Umbrella motion of nitryl fluoride

Let x measure the pyramidal distortion at N in nitryl fluoride (SMILES O=[N+]([O-])F), as mass-weighted distance from planarity along a relaxed path, in units of 0.98 √u Å. In cm⁻¹, on the whole line,

H = −17.6 d²/dx² + V, V = 8370x² − 730x⁴ + 60x⁶.

V (with its sixth-order term set by hand, so that it rises far out) was fitted to MP2/def2-TZVPP energies for |x| ≤ 1.4 (rms error 20 cm⁻¹); the rounded numbers define H. Bound the lowest even and odd levels, E₀ and E₁, and their difference δ. All claims are about this model, not about experiment.

Bounds, including derived ones and any figure marked "at most", are rounded outwards (lower ones down, upper ones up). Widths, ratios and the percentage come from the printed numbers.

V has a single minimum, at x = 0, with harmonic quantum 767.6. A tangent to V as a function of x² is an oscillator that lies under it:

V ≈ −0.3 + 6149.63x² + (0.008 + 60x²)(x² − 6.0834)².

Dropping the last term gives E₀ ≥ 328.6, from −0.30 + √(17.6·6149.63). That falls short of the best upper bound below by 14% of the zero-point energy, 382.7. The tangent at x² = 6.0834 gives E₁ ≥ 986.6, from −0.30 + 3√(17.6·6149.63).

Bazley and Fox keep part of what was dropped: R² ≥ RPR for any projector P. For that take

V = −74.42 + 6161.8x² + (2 + 60x²)(x² − 6.1)².

Its oscillator has states |n⟩ at −74.42 + 329.314(2n + 1), and R = x² − 6.1 has ⟨n|R|n⟩ = 0.02672(2n + 1) − 6.1 and ⟨n + 2|R|n⟩ = 0.02672√((n + 1)(n + 2)). The rest of V is 2R² + 60(xR)². With P on the first N states of a given parity (in the last square, on x times those), only finitely many levels move. For N = 1, R|0⟩ = −6.073|0⟩ + 0.03779|2⟩ and xR|1⟩ = −0.9841|0⟩ − 1.373|2⟩ + 0.0214|4⟩, so the even block is

[386.77, 80.62, −1.26; 80.62, 1685.28, −1.76; −1.26, −1.76, 2889.43],

with lowest eigenvalue at least 381.7; the first unmoved even level is 4207. The smaller of the two bounds E₀, and is already above the tangent bound. Upper ends in the table are Ritz values in the same N + 2 states.

N | E₀ | E₁ | δ | width/final δ | time
1 | [381.77, 382.67] | [1141.8, 1145.7] | [759.1, 764.0] | 0.0064 | 7 ms
2 | [382.6564, 382.6642] | [1145.648, 1145.696] | [762.983, 763.040] | 7.5×10⁻⁵ | 8 ms
3 | [382.664043, 382.664126] | [1145.69435, 1145.69499] | [763.03022, 763.03095] | 9.6×10⁻⁷ | 8 ms
4 | [382.6641241, 382.6641252] | [1145.6949774, 1145.6949868] | [763.03085, 763.03087] | 2.6×10⁻⁸ | 9 ms
5 | [382.664125144, 382.664125159] | [1145.69498658, 1145.69498674] | [763.03086, 763.03087] | 1.3×10⁻⁸ | 10 ms

The two brackets separate at N = 1. At N = 2 the lower bound on E₀ is off by at most 0.0078 and the upper one by at most 7.5×10⁻⁵. The last row also gives E₂ in [1904.1371, 1904.1372] and E₃ in [2658.0039, 2658.0041]. So the fundamental of nitryl fluoride is 0.9940 times the harmonic one, and the next spacing, in [758.44211, 758.44222], is provably smaller than δ.

With the same V and other masses, and R chosen afresh for each:

change | kinetic coefficient | N | E₀ | δ | lower end/763.03086
half the mass | 35.2 | 5 | [540.498, 540.499] | [1076.4, 1076.5] | 1.41
a quarter of the mass | 70.4 | 5 | [763.044, 763.045] | [1516.9, 1517.0] | 1.99

Gaps and ratios use the printed bounds unless stated. Intermediate decimals and uncertified values are each rounded from full precision. The final bounds are the row N = 5, and the worked block is the row N = 1.